Using the spin of an open shell in a 2-RDM bound: 5 electrons in 5 orbitals of O=CH···CH₃···CH₂CH₃ with C1 1.93 Å from C5 and 1.93 Å from C8

The reacting complex O=CH···CH₃···CH₂CH₃, with C1 1.93 Å from C5 and 1.93 Å from C8, in a straight line. Bond lengths in Å: C5–H7 1.10. We keep 5 electrons in 5 localized ROHF/6-31G orbitals of the doublet, and freeze the other 36. Filled in the mean field: 1 = σ(C5–H7), 2 = σ(C5–C1–C8). Half filled: 3 = sp(C5) + sp(C8). Empty: 4 = σ*(C5–C1–C8), 5 = σ*(C5–H7).

H = Σ h_pq E_pq + ½ Σ (pq|rs)(E_pq E_rs − δ_qr E_ps), where E_pq = a_p†a_q + b_p†b_q, and a and b annihilate up and down electrons. Our bounds are for this finite model, defined by these rounded integrals, with h_pq = h_qp, (pq|rs) = (qp|rs) = (rs|pq) and all others zero. Repulsion integrals under 15 were replaced by their mean field. All energies are in millihartree.
h11 = −2316, h22 = −1781, h33 = −1437, h44 = −1205, h55 = −1335, h12 = −88, h13 = −67, h15 = −156, h23 = −234, h24 = −7, h25 = 7, h34 = −201, h35 = −23, h45 = −23
(11|11) = 688, (11|22) = 292, (11|33) = 308, (11|44) = 270, (11|55) = 623, (22|22) = 423, (22|33) = 353, (22|44) = 436, (22|55) = 284, (33|33) = 347, (33|44) = 354, (33|55) = 304, (44|44) = 492, (44|55) = 264, (55|55) = 622
(12|12) = 18, (13|13) = 29, (15|15) = 139, (23|23) = 118, (24|24) = 104, (25|25) = 17, (34|34) = 99, (35|35) = 31
(11|12) = −15, (11|13) = −24, (11|15) = 34, (11|23) = 126, (11|24) = 35, (11|25) = 15, (11|34) = 110, (11|35) = 47, (22|12) = 25, (22|13) = 33, (22|15) = 40, (22|24) = −42, (22|25) = −15, (22|35) = −18, (33|12) = 17, (33|13) = 26, (33|15) = 41, (33|24) = 30, (33|35) = −16, (44|12) = 22, (44|13) = 31, (44|15) = 41, (44|23) = −15, (44|24) = −71, (44|35) = −20, (55|12) = −21, (55|13) = −31, (55|23) = 123, (55|24) = 37, (55|34) = 109, (55|35) = 36
(12|13) = 22, (12|15) = 22, (13|14) = 16, (13|15) = 35, (14|15) = 17, (14|23) = 15, (15|23) = 28, (15|24) = 15, (15|25) = −28, (15|34) = 29, (15|35) = −36, (23|34) = 102, (25|35) = 21, (35|45) = 15

How cheaply can we narrow the window on the energy E of the lowest doublet, and how much comes from its spin alone? The variational 2-RDM (two-electron reduced density matrix) lower bound, or bootstrap, is a semidefinite program. Its unknowns are the one- and two-body moments (expectation values), and it minimizes ⟨H⟩ under conditions that the true state meets. The moments that it finds, the minimizer, need not be those of any state. They can be taken real, and averaged over spin rotations. For an open shell, averaging over rotations makes the program smaller but the bound weaker. We start with the sum rules ⟨N⟩ = 5, ⟨E_pq N⟩ = 5⟨E_pq⟩ and ⟨S²⟩ = ¾, and with ⟨O†O⟩ ≥ 0 for every O that removes two electrons (the P condition), adds two (Q) or moves one (G). Our plan from the start is to take the state with Sz = S in place of the average over rotations. In the first step we compare that with some cheap conditions, and then we set a target for the gap. At each later step we try further conditions, going on to larger ones, up to a limit, if none gains much. We shortlist them by their results, and from that list keep the cheapest that meets the target, or else the cheapest that gains at least nine tenths as much as the best.

For orbital 1, say, α1 = a1†a1, β1 = b1†b1, α1′ = 1 − α1, n1 = E11, m1 = 2 − n1, S1 is its spin, and z1, s1 and d1 project on zero, single and double occupation. A configuration lists the number of electrons in each orbital. The upper bound comes from a trial state, here the lowest doublet eigenvector, at −6264.428. Its main configurations, with their weights rounded down, are 22100 94.4%, 21110 3.4%, 20120 1.0%, 02102 0.54%, 11102 0.07%, 21200 0.07%. Numbers are computed in floating point unless they are called proved. Proved bounds are rounded outwards. Unproved energies and gains can be off by 1 in their last digit, as we round them so that they add up. Working uses the printed numbers, an expectation value given without working uses the unrounded moments, and a 0 may be a small number rounded.

Step 1. P, Q and G give −6269.328, which leaves a gap of 4.900. We show a few of the moments, rounded, in units of 10⁻⁴. We mostly pick ones that differ a lot from the trial state's, or that a test below depends on.
moment | meaning | trial state | minimizer
d5 | σ*(C5–H7) doubly occupied | 74 | 90
z2 | σ(C5–C1–C8) empty | 105 | 208
n4n5 | electrons in σ*(C5–C1–C8) times electrons in σ*(C5–H7) | 17 | 154
S2·S5 | spin correlation of σ(C5–C1–C8) and σ*(C5–H7) | 0 | 21
S3·S5 | spin correlation of orbital 3 and σ*(C5–H7) | 0 | 32
E42² | a pair from σ(C5–C1–C8) to σ*(C5–C1–C8) | −1982 | −2409
E31E42 | electrons from σ(C5–H7) to orbital 3 and from σ(C5–C1–C8) to σ*(C5–C1–C8) | 107 | 549
Against the trial state, the minimizer changes the terms of H that move no electrons by +3.69. Among the others, it saves most on moving a pair from σ(C5–C1–C8) to σ*(C5–C1–C8) (−4.44).

In this step we search separately for inequalities that involve the total spin, and reserve up to two numbered tests for them, even if other kinds of test promise more. To find the other numbered tests, we scan thousands of simple inequalities and equations at the minimizer, and pick a few that it breaks, favouring short ones with a large estimated gain. For contrast, we sometimes add one that it meets.

(1) While σ*(C5–H7) holds one electron, the other orbitals have spin 0 or 1, to make ½ in all. Then S5·S = ½(S² + S5² − (S − S5)²) is ¾ or −¼. So S5·S ≤ ¾ s5.
⟨S5·S⟩ = ⟨¾ s5 + S1·S5 + S2·S5 + S3·S5 + S4·S5⟩ = ¾(22) + (−7) + 21 + 32 + 15 = 77.5
⟨¾ s5 − S5·S⟩ = ¾(22) − 77.5 = −61, which is impossible. The trial state gives 7.8.

(2) Let T = S1 + S5, the spin of σ(C5–H7) and σ*(C5–H7), and R = S − T. They must couple to spin ½, so T·S = ½(S² + T² − R²) is 0 if T² = 0, and otherwise has these ranges: T² = ¾, −¼ to ¾; T² = 2, −½ to 1. So T² − T·S ≥ 0.
⟨T·R⟩ = ⟨S1·S2 + S1·S3 + S1·S4 + S2·S5 + S3·S5 + S4·S5⟩ = 5 + 19 + (−10) + 21 + 32 + 15 = 82
With T·S = T² + T·R, ⟨T² − T·S⟩ = ⟨−T·R⟩ = −82, which is impossible. The trial state gives 11.2.

(3) W = S1·S5 − 3 S3·S5 vanishes unless σ*(C5–H7) has an unpaired electron. If only orbital 1 has one too, W ≥ −¾, and if only 3 has, W ≥ −¾. If both have, W is −½ in the quartet and ½ ± ½√13 in the doublets. So, rounding down, W ≥ −(11/8) s5.
⟨(11/8) s5 + S1·S5 − 3 S3·S5⟩ = (11/8)(22) + (−7) − 3(32) ≈ −73, which is impossible. The trial state gives 17.3. Mixing in 73/90.3 ≈ 81% of the trial state would repair it, so alone it can close at most that much of the gap.

Erdahl's T1 condition is ⟨O†O + OO†⟩ ≥ 0 for any sum O of products of three annihilators. The three-body terms cancel. T2 is like T1, but for products of a creator followed by two annihilators. Braces limit O to some orbitals. Three sets in braces give the orbitals for each of O's three factors. We can ask that a few orbitals have a positive reduced density matrix, with only the electron numbers and spins that the other orbitals can complete. Its higher moments are new unknowns, shared with any other condition on those orbitals.
A condition's cost is its number of Lagrange multipliers: one for an equation or inequality, and r(r + 1)/2 for each spin block with r rows, which makes 1000 for P, Q and G. Its least eigenvalue is that of its matrix at the current minimizer, in the moments' units, with a row for each distinct product of operators. Its gain is the rise in the bound when we add it and solve again. A density matrix has a row for each allowed state. Higher moments are chosen to make the least eigenvalue as large as possible, even where kept conditions share them.
Instead of averaging over rotations, we can take the member |ψ⟩ of the multiplet with Sz = S. Its up and down moments are then separate unknowns, the sum rules say that N↑ − 3, N↓ − 2 and S₊ = Σ a_p†b_p annihilate it, and each block has one change in Sz instead of one spin.
To search for good orbitals for a type of condition, we estimate the gains of many choices, solve with up to three of the most promising, and list the best. Other candidates may just take the orbitals of a numbered test. In all we solve with 18 conditions, and list 10.
condition | cost | least eigenvalue | gain
(2) alone | 1 | – | 0.530
(3) alone | 1 | – | 0.153
(1) alone | 1 | – | 0.208
(1) for every choice of orbitals | 5 | – | 0.373
(2) for every choice of orbitals | 10 | – | 0.530
T1 on {2,3,4} | 37 | −38 | 1.197
density matrix of {2,3,4} | 103 | −5.2 | 1.409
T2 on {2,4}†{2,4}{1,2,3} | 308 | −74 | 1.482
T1 on {2,3}{1,2,4}{3,4,5} | 396 | −56 | 2.768
P, Q and G for Sz = S | 2795 | – | 3.957
Taking Sz = S gains most in this table, but we put a low cap on the others' cost. Adding all of T1 instead would gain 4.252 at a cost of 875. As planned, we take Sz = S from now on, and the gap falls to 0.943. We set a target of 0.07.

Step 2. The unit is now 10⁻⁵.
moment | meaning | trial state | minimizer
d5 | σ*(C5–H7) doubly occupied | 742 | 792
m1n5 | holes in σ(C5–H7) times electrons in σ*(C5–H7) | 2819 | 3014
n4n5 | electrons in σ*(C5–C1–C8) times electrons in σ*(C5–H7) | 166 | 778
α1 − β1 | spin density of σ(C5–H7) | 72 | 90
α3 − β3 | spin density of orbital 3 | 94988 | 94980

The negative eigenvalues of the whole T1 matrix, over spin orbitals, add up to −2684 in those units, with most weight on products of the orbitals 124 (10%), 145 (10%), 135 (9%) and 125 (9%). Those of T2 add up to −12552, led by 2†15 (4%), 3†15 (4%), 5†24 (4%) and 5†15 (4%).

(4) This tests the amplitude for moving an electron from σ(C5–H7) to σ*(C5–C1–C8) with the T2 operators u = b5†a1a5 and v = b5†a4a5, writing (u,v) for ⟨u†v + vu†⟩.
(u,u) = ⟨α1α5β5′ + α1′α5′β5⟩ = ⟨α5 − α1′α5 + α1′β5 − α5β5⟩ = 905 − 764 + 640 − 792 = −11, which is already impossible
(v,v) = ⟨α4α5β5′ + α4′α5′β5⟩ = ⟨β5 + α4α5 − α4β5 − α5β5⟩ = 839 + 238 − 267 − 792 = 18
(u,v) = ⟨a4†a1α5 − a4†a1β5⟩ = 1 − 30 = −29
For O = 2u + v, (O,O) = 4(−11) + 18 + 4(−29) = −142, which is impossible. The trial state gives 70.

(5) This tests the amplitude for moving an electron from σ(C5–H7) to σ(C5–C1–C8) with the T1 operators u = a1b1a5, v = a1b2a5 and w = a1a5b5.
(u,u) = ⟨α1β1α5 + α1′β1′α5′⟩ = ⟨α5 + α1′β1′ − α1′α5 − β1′α5⟩ = 905 + 704 − 764 − 820 = 25
(v,v) = ⟨α1β2α5 + α1′β2′α5′⟩ = ⟨α5 + α1′β2′ − α1′α5 − β2′α5⟩ = 905 + 210 − 764 − 284 = 67
(w,w) = ⟨α1α5β5 + α1′α5′β5′⟩ = ⟨α1′ − α1′α5 − α1′β5 + α5β5⟩ = 802 − 764 − 640 + 792 = 190
(u,v) = ⟨−b2†b1α1′ + b2†b1α5⟩ = −23 + 106 = 83
(u,w) = ⟨b5†b1α1′ − b5†b1α5⟩ = 14 − (−8) = 22
(v,w) = ⟨b5†b2α1′ − b5†b2α5⟩ = 11 − 48 = −37
For O = 4u − 3v − w, (O,O) = 16(25) + 9(67) + 190 − 24(83) − 8(22) + 6(−37) = −1197, which is impossible. The trial state gives 451.

T2′ extends T2 by letting each of its two squares add its own single annihilators, on any of the same orbitals, to O. Spin-resolved P, Q and G count only the part of O|ψ⟩ whose spin equals its Sz = M ≥ 0. With O′ = [S₊, O] and O″ = [S₊, O′], its squared norm is ⟨O†O⟩ − ⟨O′†O′⟩/(2M + 2) + ⟨O″†O″⟩/(2(2M + 2)(2M + 3)). The quadrupole sum rules say that all two-body operators of spin 2 have zero expectation in a doublet. A triangle inequality says that the probabilities of an occupation pattern on three spin orbitals and of its opposite have a nonnegative sum.
We solve with 16 conditions, and list 12. From a long list like this one we also drop some at random, but never the best of all.
condition | cost | least eigenvalue | gain
(4) with any coefficients | 3 | −29 | 0.004
(5) with any coefficients | 6 | −47 | 0.030
T2 on {5}†{5}{1,4} | 48 | −29 | 0.004
quadrupole sum rules | 55 | – | 0.059
density matrix of {1,2,5} | 205 | – | 0.125
T2′ on {3,5} | 216 | −45 | 0.004
T1 on {1}{2,3,5}{1,2,3,5} | 252 | −89 | 0.175
spin-resolved P | 380 | −173 | 0.059
spin-resolved Q | 380 | −129 | 0.039
density matrices of {1,2,5} and {1,3,5} | 410 | – | 0.209
all triangle inequalities | 480 | −11 | 0.002
spin-resolved G | 1600 | −250 | 0.184
We keep the density matrices of {1,2,5} and {1,3,5}, and the gap falls to 0.734.

Step 3. The unit is now 10⁻⁴.
moment | meaning | trial state | minimizer
m1n5 | holes in σ(C5–H7) times electrons in σ*(C5–H7) | 282 | 297
n4n5 | electrons in σ*(C5–C1–C8) times electrons in σ*(C5–H7) | 17 | 55
α2 − β2 | spin density of σ(C5–C1–C8) | 267 | 268
α3 − β3 | spin density of orbital 3 | 9499 | 9496
E41E53 | electrons from σ(C5–H7) to σ*(C5–C1–C8) and from orbital 3 to σ*(C5–H7) | 141 | 78

The negative eigenvalues of T1 add up to −181, led by 135 (9%), 234 (9%), 245 (9%) and 124 (9%). Those of T2 add up to −804, led by 2†15 (5%), 4†15 (4%), 3†15 (4%) and 5†24 (4%).

(6) This tests the amplitude for moving an electron from σ(C5–C1–C8) to σ*(C5–C1–C8) with the T1 operators u = a1b1a5, v = a2b4a5, w = a2b2a5 and x = b2a3a5.
(u,u) = ⟨α1β1α5 + α1′β1′α5′⟩ = ⟨α5 + α1′β1′ − α1′α5 − β1′α5⟩ = 90 + 69 − 75 − 80 = 4
(v,v) = ⟨α2β4α5 + α2′β4′α5′⟩ = ⟨α2′ − α2′β4 − α2′α5 + β4α5⟩ = 159 − 107 − 15 + 11 = 48
(w,w) = ⟨α2β2α5 + α2′β2′α5′⟩ = ⟨α5 + α2′β2′ − α2′α5 − β2′α5⟩ = 90 + 108 − 15 − 24 = 159
(x,x) = ⟨β2α3α5 + β2′α3′α5′⟩ = ⟨β2′ − β2′α3 − β2′α5 + α3α5⟩ = 427 − 192 − 24 + 72 = 283
(u,v) = ⟨a2†b4†b1a1⟩ = −2
(u,w) = ⟨a2†b2†b1a1⟩ = 9
(u,x) = ⟨−a3†b2†b1a1⟩ = −32
(v,w) = ⟨−b4†b2α2′ + b4†b2α5⟩ = −(−71) + (−8) = 63
(v,x) = ⟨−a2†b4†b2a3⟩ = 0
(w,x) = ⟨a3†a2β2′ − a3†a2α5⟩ = 4 − (−7) = 11
For O = 10u + 3v − 2w + x, (O,O) = 100(4) + 9(48) + 4(159) + 283 + 60(−2) − 40(9) + 20(−32) − 12(63) + 6(0) − 4(11) = −169, which is impossible. The trial state gives 329.

The Brillouin conditions are ⟨[H, E_pq]⟩ = 0, which holds in any eigenstate.
We solve with 21 conditions, and list 12.
condition | cost | least eigenvalue | gain
(6) with any coefficients | 10 | −1.7 | 0.010
Brillouin conditions | 10 | – | 0.001
quadrupole sum rules | 55 | – | 0.064
density matrix of {2,3,4} | 205 | – | 0.095
T2′ on {1,2} | 216 | 8.7 | 0.000
spin-resolved P | 380 | −14 | 0.042
spin-resolved Q | 380 | −5.4 | 0.018
density matrices of {2,3,4} and {2,4,5} | 410 | – | 0.124
T1 on {1,2,3,5} | 620 | −5.9 | 0.167
T2 on {5}†{1,3,5}{2,4,5} | 722 | −2.4 | 0.005
T1 on {1,5}{3,5}{1,2,4} | 758 | −8.4 | 0.194
spin-resolved G | 1600 | −17 | 0.125
We keep T1 on {1,5}{3,5}{1,2,4}, and the gap falls to 0.540.

Step 4. The unit is now 10⁻⁵.
moment | meaning | trial state | minimizer
m1n4 | holes in σ(C5–H7) times electrons in σ*(C5–C1–C8) | 236 | 510
n4n5 | electrons in σ*(C5–C1–C8) times electrons in σ*(C5–H7) | 166 | 486
α3 − β3 | spin density of orbital 3 | 94988 | 94960
α5 − β5 | spin density of σ*(C5–H7) | 66 | 87
E51E43 | electrons from σ(C5–H7) to σ*(C5–H7) and from orbital 3 to σ*(C5–C1–C8) | −2650 | −3077
Against the trial state, the minimizer changes the terms of H that move no electrons by +0.82. Among the others, it saves most on moving two electrons from σ(C5–H7) and orbital 3 to σ*(C5–C1–C8) and σ*(C5–H7) (−0.25), then a pair from σ(C5–C1–C8) to σ*(C5–H7) (−0.14), then a pair from σ(C5–C1–C8) to σ*(C5–C1–C8) (−0.12).

The negative eigenvalues of T1 add up to −1159, led by 124 (11%), 245 (10%), 234 (8%) and 145 (8%). Those of T2 add up to −5144, led by 2†15 (4%), 1†24 (4%), 4†15 (4%) and 5†24 (4%).

(7) In a doublet, the spins of σ(C5–C1–C8) and orbital 3 are correlated equally along every axis, since S2·S3 − 3 S2z S3z has spin 2, which can't couple ½ to ½.
⟨S2·S3 − 3 S2z S3z⟩ = ⟨½ α2′α3 − ½ β2′α3 − ½ α2′β3 − a2†b3†b2a3 + ½ β2′β3⟩ = ½(1539) − ½(1911) − ½(15) − 1051 + ½(2464) = −12.5, which is impossible.

(8) X = α4 + β4 − α2′ takes integer values, so X(X − 1) ≥ 0.
⟨½X(X − 1)⟩ = ⟨α2′ − α2′α4 − α2′β4 + α4β4⟩ = 1585 − 1550 − 1065 + 1054 = 24, so it holds. The trial state gives 51.

We solve with 20 conditions, and list 12.
condition | cost | least eigenvalue | gain
quadrupole sum rules | 55 | – | 0.045
density matrix of {2,4,5} | 205 | – | 0.056
T2′ on {1,2} | 216 | 87 | 0.000
T1 on {3}{1,3,5}{1,4,5} | 222 | −42 | 0.027
spin-resolved P | 380 | −87 | 0.032
spin-resolved Q | 380 | −15 | 0.014
density matrices of {1,2,3}, {2,3,4} and {2,4,5} | 615 | – | 0.102
T1 on {1,2,3,5} | 620 | −36 | 0.098
T2 on {2,3}†{2,3,4}{2,3,4} | 642 | −12 | 0.002
spin-resolved G | 1600 | −98 | 0.081
T2 on {1,3,4,5}†{1,2}{2,4} | 1796 | −41 | 0.021
T1 on {1,5}{1,2,3,4}{2,3,4,5} | 1812 | −83 | 0.418
We keep T1 on {1,5}{1,2,3,4}{2,3,4,5}, and the gap falls to 0.122.

Step 5.
moment | meaning | trial state | minimizer
n5 | electrons in σ*(C5–H7) | 1655 | 1679
s3 | orbital 3 singly occupied | 99599 | 99582
α2 − β2 | spin density of σ(C5–C1–C8) | 2665 | 2678
α3 − β3 | spin density of orbital 3 | 94988 | 94961
E42 | an electron from σ(C5–C1–C8) to σ*(C5–C1–C8) | −1191 | −1195

The negative eigenvalues of T1 add up to −117, led by 234 (23%), 245 (8%), 124 (8%) and 133 (6%). Those of T2 add up to −670, led by 2†15 (5%), 1†24 (4%), 4†34 (4%) and 3†24 (4%).

(9) In a doublet, the spins of σ*(C5–C1–C8) and σ*(C5–H7) are correlated equally along every axis, since S4·S5 − 3 S4z S5z has spin 2, which can't couple ½ to ½.
⟨S4·S5 − 3 S4z S5z⟩ = ⟨−½ α4α5 + ½ β4α5 + ½ α4β5 − a4†b5†b4a5 − ½ β4β5⟩ = −½(60) + ½(35) + ½(58) − 12 − ½(17) = −4, which is impossible.

We solve with 15 conditions, and list 12.
condition | cost | least eigenvalue | gain
quadrupole sum rules | 55 | – | 0.021
spin-resolved Q | 380 | −10 | 0.009
spin-resolved P | 380 | −10 | 0.003
T1 on {2,4}{1,2,3}{1,3,4} | 526 | −5.1 | 0.008
density matrices of {1,2,3}, {2,3,4} and {2,4,5} | 615 | – | 0.009
T1 on {1,2,3,4} | 620 | −5.9 | 0.009
density matrices of {1,2,3}, {1,2,4}, {1,3,4} and {2,3,4} | 820 | – | 0.011
T2 on {2,3,4} | 1422 | −1.8 | 0.001
spin-resolved G | 1600 | −19 | 0.015
T2′ on {2,3,4} | 1896 | −2.5 | 0.001
all of T1 | 2660 | −20 | 0.073
T2 on {1,2,3,4,5}†{2,3,4}{2,3,4} | 3900 | −4.8 | 0.003
We keep all of T1, and the gap falls to 0.049.

That meets the target. All three spin-resolved conditions and the quadrupole sum rules, in place of our additions, would leave 0.661. Leaving out each addition in turn would lose 0.000, 0.000, 0.000 and 0.073. So T1 on {1,5}{1,2,3,4}{2,3,4,5}, the costliest that the target can spare, could now be dropped, which would save 1812 and leave a gap of 0.049. For comparison, P, Q and G for Sz = S would leave 0.000 with all of T2′ at a cost of 36960.

For the conditions that we kept, the Lagrange multipliers write H as a constant plus terms with nonnegative expectation values (a sum-of-squares certificate, too long to print). Rounding them and the trial state, checking in exact arithmetic and rounding the result outwards proves −6264.478 ≤ E ≤ −6264.428.
Evaluating the certificate in the trial state shows where the remaining gap is, rounded so as to add up: 0.004 in P, 0.005 in Q, 0.027 in G and 0.013 in all of T1. The other conditions have under 0.001 each.